Ground state of 11 particles with the Riesz repulsion 1/r² on a cone

11 identical classical particles lie on the cone z = 4ρ, ρ ≤ 1 (ρ is the distance from the z axis). Each of the 55 pairs adds v = 1/r², with r the straight-line distance. Enclose the lowest energy E₀ over all configurations.

Bounds, including the cost of any other n, are rounded outwards (lower ones down, upper ones up) after allowing for numerical error, which can move even a round value. Gaps come from the printed bounds.

The tangent in r² at r = 3.15 gives v ≥ 0.20156 − 0.010157r² (rounded outwards). All points lie in a ball of squared radius 289/64, so Σ_pairs r² ≤ 34969/64, and E₀ ≥ 5.5. A regular 11-gon at ρ = 1 has the distances 0.563, 1.081, 1.511, 1.819, 1.98. Unrounded, they give v = 3.150, 0.8553, 0.4377, 0.3021, 0.2552, so E₀ ≤ 55.1.

The best of 600 numerical descents (point group Cs), with its particles grouped by place on the meridian, and with distances and energies from the unrounded positions:
particles | ρ | z | azimuths φ (°) | nearest r | Σv within
1 | 0 | 0 | – | 0.937 | 0
1 | 0.227 | 0.909 | 290 | 0.937 | 0
1 | 0.417 | 1.669 | 110 | 0.997 | 0
1 | 0.584 | 2.335 | 290 | 1.188 | 0
2 | 0.711 | 2.843 | 42 178 | 1.188 | 0.5742
5 | 1 | 4 | 0 75 146 220 290 | 1.14 to 1.16 | 5.0109
Pairs between rows add 13.8260. The total, verified and rounded up, gives E₀ ≤ 19.412.

Let K(x, x′) = Σ_m K_m(s, s′) cos m(φ − φ′), s being the place on the meridian. If each K_m is a positive semidefinite form in a few functions of s, then Σ_ij K, with i = j included, is a sum of squares. Subtracting it and sharing the one-body terms among the pairs gives E₀ ≥ 55 min [v − 2K(x, x′) + W(x) + W(x′)] with W = −K(x, x)/10. With functions adapted to the trial configuration above, a semidefinite program picks K at sampled positions, and the minimum is then bounded rigorously on small cells that cover all positions. Its dual, the relaxed optimum, is a pair distribution that no configuration need have. The table gives its (uncertified) particle count and mean z in zones cut midway between the rows above, omitting zones with under 0.01 and merging neighbours whose means nearly coincide. Gaps are relative to 11a|v′(a)| = 16.9, with a = 1.14 the median nearest distance.
functions for m = 0, 1, … | relaxed optimum | lower bound | gap | seconds
5 1 | 1.27 at ≈0, 0.68 at 1.15, 2.12 at 2.06, 0.07 at 2.71, 6.86 at 3.98 | 14.71 | 28% | 5.4
6 3 1 | 1.35 at ≈0, 0.73 at 1.11, 1.03 at 1.6, 1.07 at 2.48, 0.9 at 2.73, 5.92 at 4 | 17.51 | 11% | 5.7
8 5 3 2 1 | 1.06 at ≈0, 1.04 at 0.99, 0.82 at 1.69, 1.18 at 2.44, 1.47 at 2.74, 5.43 at 4 | 19.222 | 1.1% | 7.4
11 8 6 4 3 1 1 | 1 at ≈0, 1 at 0.93, 1 at 1.69, 0.79 at 2.4, 1.9 at 2.76, 5.31 at 4 | 19.334 | 0.46% | 8.3
13 12 10 8 7 5 3 2 1 | 1 at ≈0, 1 at 0.92, 1.02 at 1.69, 0.75 at 2.38, 1.95 at 2.77, 5.28 at 4 | 19.354 | 0.34% | 15

A harmonic costs nothing on a thin ring where its own sum vanishes. On the trial's largest row, the unrounded angles give Σ_ij cos m(φ − φ′) = 0.004, 0.02, 0.04, 0.06, 24.59, 0.13, 0.27, 0.2 for m = 1 to 8. Of the best kernel's gap of 0.058 (with shares from unrounded values), 33% is the trial's Σ_ij K, led by m = 0 (26%). Passing from sampled positions to whole cells loses 32%, and the rest is pairs above the minimum.

The number n of particles with z < 3.375 is 6 in the trial and 5.72 in the best kernel's relaxed optimum. Once n is fixed, pairs with two, one or no particles there can have separate minima. For n = 6 a new kernel gives 15 × 0.385137 + 30 × 0.346843 + 10 × 0.321586 ≥ 19.398. One more kernel is made for n = 0 to 5 together and one for n = 7 to 11 together (41 s in all), and each n takes the best bound from any kernel, the earlier ones included:
n | E, at least
0 to 3 | 20.968
4 | 20.397
5 | 19.641
6 | 19.398
7 | 20.104
8 | 20.948
9 to 11 | 21.728
Every ground state thus has n = 6, and any other n costs at least 0.22 more. In all, 19.398 ≤ E₀ ≤ 19.412, a gap of 0.083% against the tangent's 82%.